Cutting a 12-site piece of the triangular lattice into fragments: lower bounds in the Hubbard model

The sites, with one orbital each, lie on a triangular grid:

 1   2   3
   4   5   6   7
             8   9  10
                  11  12

The 19 nearest-neighbour bonds are 1–2–3, 4–5–…–12, 1–4, 2–4, 2–5, 3–5, 3–6, 6–8, 7–9, 9–11 and 10–12. The Hamiltonian is H = −t Σ hᵢⱼ + U Σ nᵢ↑nᵢ↓, where hᵢⱼ = Σσ (c†ᵢσ cⱼσ + h.c.) hops along a bond. Here t = 1 and U = 8, so energies are in units of t.

We bound E₀, the lowest energy of this finite lattice model with 13 electrons, using interacting pieces of at most five sites.

Bounds are rounded outwards (lower ones down, upper ones up, after a tiny safety margin that can shift even round values). Gaps and percentages come from the printed numbers.

From above, the best determinant found, with Sᶻ = 3/2, gives 2.650 and a Lanczos vector of spin 1/2 over 731,808 determinants gives E₀ ≤ 1.301, with a hopping energy of −9.76. For a lower bound, put xᵢ = nᵢ − 1 and qᵢ = xᵢ²/2. Since Σxᵢ = 1, the on-site terms equal 8Σqᵢ + 4, and any multiple μ(Σxᵢ − 1) can be subtracted. If H is cut into pieces, E₀ is at least the sum of their lowest eigenvalues, each taken over all electron numbers N and spins S (Anderson's bound).

Start with the triangles. Each term is shared equally among those of the eight pieces that contain it. Here μ = 3, which leaves a constant of 7. Like pieces share a row.

piece | how many | N, S | energy ≥
−(h₁₂ + h₁₄) − (1/2)h₂₄ + 8q₁ + (8/3)q₂ + 4q₄ − 3x₁ − x₂ − (3/2)x₄ | 1 | 4, 1 | −1.059
−h₂₃ − (1/2)(h₂₅ + h₃₅) + (8/3)(q₂ + q₅) + 4q₃ − (x₂ + x₅) − (3/2)x₃ | 2 | 3, 1/2 | −1.097
−(1/2)h₃₅ − (h₃₆ + h₅₆) + 4(q₃ + q₆) + (8/3)q₅ − (3/2)(x₃ + x₆) − x₅ | 1 | 3, 1/2 | −1.341
−(h₆₇ + h₆₈) − (1/2)h₇₈ + 4(q₆ + q₇ + q₈) − (3/2)(x₆ + x₇ + x₈) | 3 | 3, 1/2 | −1.246
−(1/2)h₁₀,₁₁ − (h₁₀,₁₂ + h₁₁,₁₂) + 4(q₁₀ + q₁₁) + 8q₁₂ − (3/2)(x₁₀ + x₁₁) − 3x₁₂ | 1 | 4, 1 | −1.001

So E₀ ≥ 7 − 1.059 − 2×1.097 − 1.341 − 3×1.246 − 1.001 = −2.333. The pieces' ground states disagree: ⟨h₁₀,₁₁⟩ is 0.04 in {9, 10, 11} but 0.67 in {10, 11, 12} (the symmetry-averaged trial state has 0.09), and ⟨q₂⟩ is 0.022 in {2, 4, 5} but 0.184 in {1, 2, 4} (the trial state has 0.075). Moving a little of a term to the piece where it contributes the higher energy raises the sum.

The next table tunes the shares, then adds a free-electron piece that spans the whole graph (its minimum is −Σ|one-electron levels|), and then lets overlapping pieces trade terms Sᵢ·Sⱼ, xᵢxⱼ and longer hops that cancel in the sum. Each entry has its own tuned μ. A piece that lies inside a larger one is dropped.

pieces | how many | sites in each | equal | tuned | free piece | trades | gap/hopping energy | seconds
bonds | 19 | 2 | −13.36 | −13.13 | −5.77 | −5.77 | 72% | 1.3
stars (a site and its neighbours) | 6 | 4–5 | −0.29 | 0.30 | 0.30 | 0.49 | 8.3% | 5.4
connected triples | 28 | 3 | −5.11 | −1.82 | −1.78 | −1.66 | 30% | 7.5
triangles | 8 | 3 | −2.32 | −1.83 | −1.78 | −1.76 | 31% | 1.4
connected sets of four | 40 | 4 | −4.55 | −0.02 | −0.02 | 0.11 | 12% | 24
fused triangles (joined in pairs where they share a bond) | 5 | 4 | −0.41 | −0.10 | −0.10 | −0.08 | 14% | 1.7

For the stars, the three steps remove 37%, 0% and 12% of the equal shares' gap.

Here is a whole certificate on the stars, with the shares from the column “tuned” rounded. Here μ = 2.1, which leaves a constant of 6.1. A piece's slack is its mean in the trial state less its bound.

piece | copies | N, S | energy ≥ | slack
−(h₁₂ + h₁₄) − 0.5h₂₃ − 0.8h₂₄ − 0.6h₂₅ − 0.3h₃₅ − 0.7h₄₅ + 8q₁ + 6q₂ + 2.3q₃ + 6.7q₄ + 3.2q₅ − 2.1x₁ − 1.7x₂ − 0.6x₃ − 1.8x₄ − 0.8x₅ | 1 | 5, 1/2 | −1.337 | 0.103
−0.5(h₂₃ + h₃₅ + h₅₆) − 0.2h₂₄ − 0.4h₂₅ − 0.6h₃₆ − 0.3h₄₅ + 2q₂ + 4.5q₃ + 1.3q₄ + 3.6q₅ + 2.2q₆ − 0.4x₂ − 1.3x₃ − 0.3x₄ − 1.1x₅ − 0.6x₆ | 1 | 6, 0 | −0.964 | 0.198
−0.2h₃₅ − 0.4(h₃₆ + h₆₇ + h₆₈) − 0.5h₅₆ + 1.2(q₃ + q₅) + 3.8q₆ + 1.4(q₇ + q₈) − 0.2(x₃ + x₅) − 0.8x₆ − 0.4(x₇ + x₈) | 1 | 5, 1/2 | −0.709 | 0.220
−0.6(h₆₇ + h₆₈ + h₇₉ + h₈₉) − 0.9h₇₈ + 2q₆ + 5.1(q₇ + q₈) + 2.1q₉ − 0.7x₆ − 1.2(x₇ + x₈) − 0.6x₉ | 1 | 5, 1/2 | −1.076 | 0.271
−0.1h₇₈ − 0.4(h₇₉ + h₈₉ + h₉,₁₀ + h₉,₁₁) + 1.5(q₇ + q₈) + 3.9q₉ + 1.4(q₁₀ + q₁₁) − 0.5(x₇ + x₈) − 0.7x₉ − 0.4(x₁₀ + x₁₁) | 1 | 5, 3/2 | −0.580 | 0.172
−0.6(h₉,₁₀ + h₉,₁₁) − (h₁₀,₁₁ + h₁₀,₁₂ + h₁₁,₁₂) + 2q₉ + 6.6(q₁₀ + q₁₁) + 8q₁₂ − 0.8x₉ − 1.7(x₁₀ + x₁₁) − 2.1x₁₂ | 1 | 4, 0 | −1.200 | 0.103

So E₀ ≥ 6.1 − 1.337 − 0.964 − 0.709 − 1.076 − 0.580 − 1.200 = 0.234. The slacks add up to 1.067, which is this certificate's gap, and 25% of that lies in the piece on {6, 7, 8, 9}. The best entry in the table of all the cuts gives 0.49 ≤ E₀ ≤ 1.301.